Is there a gap in a four-state chain with the moves 02 ↔ 11 and 22 ↔ 31?

Each site of an infinite chain has the states |0⟩, |1⟩, |2⟩, |3⟩, and H = Σhᵢ, where hᵢ acts on 2 consecutive sites as P₁ + P₂, with orthogonal projectors on
P₁: |02⟩ + 3|11⟩
P₂: |22⟩ − 2|31⟩
Bound Δ, the infimum of the positive spectrum over all finite defects and domain walls between zero-energy states.

All bounds are rounded outwards (lower ones down, upper ones up). The percentage width comes from the printed bounds, as does the factor after “at least”, which is rounded down.

The moves conserve the count N(1) + 2N(2) + 3N(3). Up to period 3, the repeating patterns on which no term acts are 0, 3, 01, 03, 12, 23, 001, 003, 012, 013, 032, 033, 132 and 233.

Upper bounds. H maps a finite defect in such patterns only to other shapes and positions of it, and any positive level among these is at least Δ (z is the Bloch phase per step, tried at ±1). A search of thousands of defects for low levels gave these examples:
- …000 2 000… and …000 11 000… form a closed class, which stays in place. On it 10H = [[1,3], [3,9]]. Here there is 1 zero mode, and the next level is 1.
- …000 21 000…, …000 111 000… and …000 102 000… form a closed class, which stays in place. On it 10H = [[1,3,0], [3,18,3], [0,3,1]]. Here there is 1 zero mode, and the next level is 1/10.
- …0303 1 1212… and …3030 2 2121… form a closed class, which travels in steps of 2. On it 10H = [[17,−4+3z⁻¹], [−4+3z,3]]. At z = −1 the lowest level is (10 − 7√2)/10 ≤ 0.0100506.

On 3 sites, h₁+h₂ splits the strings on which it acts into connected classes:
002 011 (and 7 more with this spectrum): [[1,3], [3,9]]/10, eigenvalues 0, 1
021 102 111: [[1,0,3], [0,1,3], [3,3,18]]/10, eigenvalues 0, 1/10, 19/10
022 031 112: [[3,−4,3], [−4,8,0], [3,0,9]]/10, characteristic polynomial x(50x² − 100x + 49), eigenvalues 0, (10 − √2)/10, (10 + √2)/10
221 302 311: [[2,0,−4], [0,1,3], [−4,3,17]]/10, characteristic polynomial x(25x² − 50x + 7), eigenvalues 0, (5 − 3√2)/5, (5 + 3√2)/5
222 231 312: [[2,−2,−2], [−2,4,0], [−2,0,4]]/5, eigenvalues 0, 4/5, 6/5

Lower bounds. Let εₘ be the least nonzero level of m consecutive terms with open ends. Terms more than 1 apart commute, so their products are ≥ 0, and ‖h‖ ≤ 1. Squaring the block and adding its translates, as Knabe did, then gives Δ ≥ (mεₘ − 1)/(m − 1), which no length below makes positive. More flexibly, a semidefinite program makes Σᵢⱼhᵢhⱼ/(m − |i − j|) − γΣhᵢ/m + Y⊗1 − 1⊗Y ≥ 0 on the block, where Y acts on the excited states of m − 1 terms, within each class of strings that they connect. Over all translates Y cancels and only distant products are missing, so H² ≥ γH and Δ ≥ γ.
m | largest matrix | εₘ ≥ | in the class of | unknowns in Y | γ | seconds
2 | 3 | 1/10 | 021 | 2 | fails (≈ −0.80) | 0.02
3 | 5 | 0.0702 | 0202 | 20 | fails (≈ −0.10) | 0.05
4 | 8 | 0.0476 | 02121 | 144 | 0.00488 | 0.9
5 | 13 | 0.0444 | 021212 | 912 | 0.0100504 | 5

What mattered at m = 5. Each version of that inequality is limited by a worst block state (uncertified), whose products at distance 0, 1, … add up to about the best γ, in units of its energy. With Y = 0 it has 30, 34, 20, 16, <1% of its energy on successive terms, whereas Y forces equal shares.
version | % of its energy in the leading parts of h | products by distance | γ
Y = 0 | P₁: 80, P₂: 20 | 1.000, −1.195, ≈0, ≈0, ≈0 | none
no products beyond distance 1 | P₁: 100 | 1.000, −1.303 | none
full | P₁: 50, P₂: 50 | 1.0000, −0.9899, ≈0, ≈0, ≈0 | 0.0100504

So 0.0100504 ≤ Δ ≤ 0.0100506, a width of 0.0020% of the upper bound. The level ε₅ exceeds Δ by a factor of at least 4.4.